Two qubits with ZZ coupling, and one mode with rotating-wave coupling

With Pauli matrices X, Y, Z and an untruncated oscillator a, in units of a's quantum,
H = 0.5(Z₁ + Z₂) + 0.25Z₁Z₂ + a†a + [(0.5(X₁ + X₂) − 0.5i(Y₁ + Y₂))a† + h.c.].
Bound the ground energy E from below, by sums of squares and by constraints on the ground state's moments.

Bounds are rounded outwards (lower ones down, upper ones up). Gaps and percentages come from the printed numbers, unless stated otherwise.

H is real and commutes with Z₁Z₂(−1)^(a†a) and the relabelling (2 → 1, 1 → 2). A Ritz state with up to 2 quanta gives E ≤ −1.4622144, which is S ≈ 0.712 below the uncoupled level at −0.750. Dropping the square A†A with A = 0.5(X₁ + X₂) − 0.5i(Y₁ + Y₂) + a leaves −1 − 0.5(X₁X₂ + Y₁Y₂) + 0.25Z₁Z₂, so E ≥ −2.2500, a gap of 1.1 S.

Any other squares A†A may be dropped too, if what remains acts on the qubits alone. Letting A combine a, a† and qubit operators of the same symmetry gives −1.7264, closing 66% of that gap. Further terms in A, the best pair first, with the runners-up in brackets:
Z₁Z₂a and Z₁Z₂a†: −1.4703, 99% closed (in their place, the pair with X₁X₂a would reach about −1.6292 and that with Y₁Y₂a −1.6292).

Rounded, such a certificate is H = R + Σ Qᵢⱼvᵢ†vⱼ, with Q positive semidefinite and given by its lower triangle:
v = (X₁ + X₂, i(Y₁ + Y₂), X₁Z₂ + Z₁X₂, i(Y₁Z₂ + Z₁Y₂), a, a†, Z₁Z₂a, Z₁Z₂a†),
Q = [0.139; −0.092, 0.139; 0.033, −0.078, 0.139; −0.078, 0.033, −0.092, 0.139; 0.211, −0.211, 0.039, −0.039, 0.433; 0.039, 0.039, −0.039, −0.039, 0, 0.067; −0.039, 0.039, −0.211, 0.211, 0.066, 0, 0.433; −0.039, −0.039, 0.039, 0.039, 0, −0.066, 0, 0.067].
Expanding reproduces H's terms with oscillators, here up to adjoints and relabelling:
X₁a: 0.211 + 0.039 + 0.211 + 0.039 = 0.5
iY₁a: 0.211 + 0.039 + 0.211 + 0.039 = 0.5
a†a: 0.433 + 0.067 + 0.433 + 0.067 = 1
X₁Z₂a: 0.039 − 0.039 + 0.039 − 0.039 = 0
iY₁Z₂a: 0.039 − 0.039 + 0.039 − 0.039 = 0
Z₁Z₂a†a: 2·0.066 − 2·0.066 = 0
What remains is R = −1.246 − 0.244(X₁X₂ + Y₁Y₂) − 0.242Z₁Z₂, whose lowest eigenvalue gives E ≥ −1.492. This short version closes 96% of the first gap.

Allowing every A that is linear in the oscillator is the same as minimizing ⟨H⟩ over moments of degree 2 with all ⟨A†A⟩ ≥ 0, and gives −1.4703. An eigenstate also has ⟨[H, O]⟩ = 0, which that optimum violates. Of the most violated cases, these four gain most, with shares from unrounded bounds:
[H, X₁a] = −0.5 − 0.5Z₁ − 0.5X₁X₂ + 0.5iX₁Y₂ − X₁a + iY₁a + 0.5iY₁Z₂a + Z₁a² − Z₁a†a has the mean 0.013. Imposed alone, it closes under 1% of what is left.
[H, iY₁a] = −0.5 − 0.5Z₁ − 0.5iY₁X₂ − 0.5Y₁Y₂ + X₁a − iY₁a + 0.5X₁Z₂a − Z₁a² − Z₁a†a has the mean 0.013. Imposed alone, it closes under 1% of what is left.
[H, X₁Z₂a] = −0.5Z₂ + 0.5(X₁X₂ − Z₁Z₂) − 0.5iX₁Y₂ + 0.5iY₁a − X₁Z₂a + iY₁Z₂a − X₁X₂a² + X₁X₂a†a + Z₁Z₂a² − Z₁Z₂a†a − i(X₁Y₂a² + X₁Y₂a†a) has the mean 0.013. Imposed alone, it closes under 1% of what is left.
[H, iY₁Z₂a] = −0.5Z₂ + 0.5iY₁X₂ + 0.5(Y₁Y₂ − Z₁Z₂) + 0.5X₁a + X₁Z₂a − iY₁Z₂a − i(Y₁X₂a² − Y₁X₂a†a) + Y₁Y₂a² + Y₁Y₂a†a − Z₁Z₂a² − Z₁Z₂a†a has the mean 0.013. Imposed alone, it closes under 1% of what is left.
A ground state has ⟨O†[H, O]⟩ ≥ 0 as well, since O cannot lower its energy. One case limits the fourth moment:
O = a²: ⟨X₁a†²a + X₂a†²a − i(Y₁a†²a + Y₂a†²a) + 2a†²a²⟩ ≤ 0.

In the table O runs over the products whose commutator fits the degree, and ⟨Oᵢ†[H, Oⱼ]⟩ is a positive matrix.
constraints | moments | lower bound | gap/S | time
degree 2: squares | 19 | −1.4703 | 0.011 | 10 ms
and [H, O] | 19 | −1.4701 | 0.011 | 10 ms
and O†[H, O] | 19 | −1.4701 | 0.011 | 30 ms
degree 4: squares alone | 44 | −1.4703 | 0.011 | 30 ms
and O†[H, O] for O = a² | 44 | −1.4661 | 0.0055 | 20 ms
and [H, O] | 44 | −1.4637 | 0.0021 | 20 ms
and O†[H, O] | 44 | −1.4622178* | 4.8e-6 | 60 ms
*Proved, but the solver was too inaccurate to tell whether these constraints give more.
Squares of degree 4 alone gain nothing, as their quartic terms cannot cancel. The solver's residuals are bounded with the ground state's ‖aᵏψ‖ ≤ 2ᵏ, which follows from taking those powers for O. Maximizing ⟨H⟩ under the last row's constraints gives E ≤ −1.31 with no trial state.

With ⟨H⟩ held below the Ritz bound, the sixth row encloses these moments of the equal mixture of ground states:
moment | first row's optimum (uncertified) | proved
⟨Z₁⟩ | −0.243 | [−0.21, −0.14]
⟨Z₁Z₂⟩ | −0.138 | [−0.13, −0.10]
⟨X₁a⟩ | −0.521 | [−0.61, −0.54]
⟨iY₁a⟩ | −0.521 | [−0.61, −0.54]
⟨a²⟩ | within 1e-4 of 0 | [−0.04, 0.04]
⟨a†a⟩ | 0.892 | [0.98, 1.15]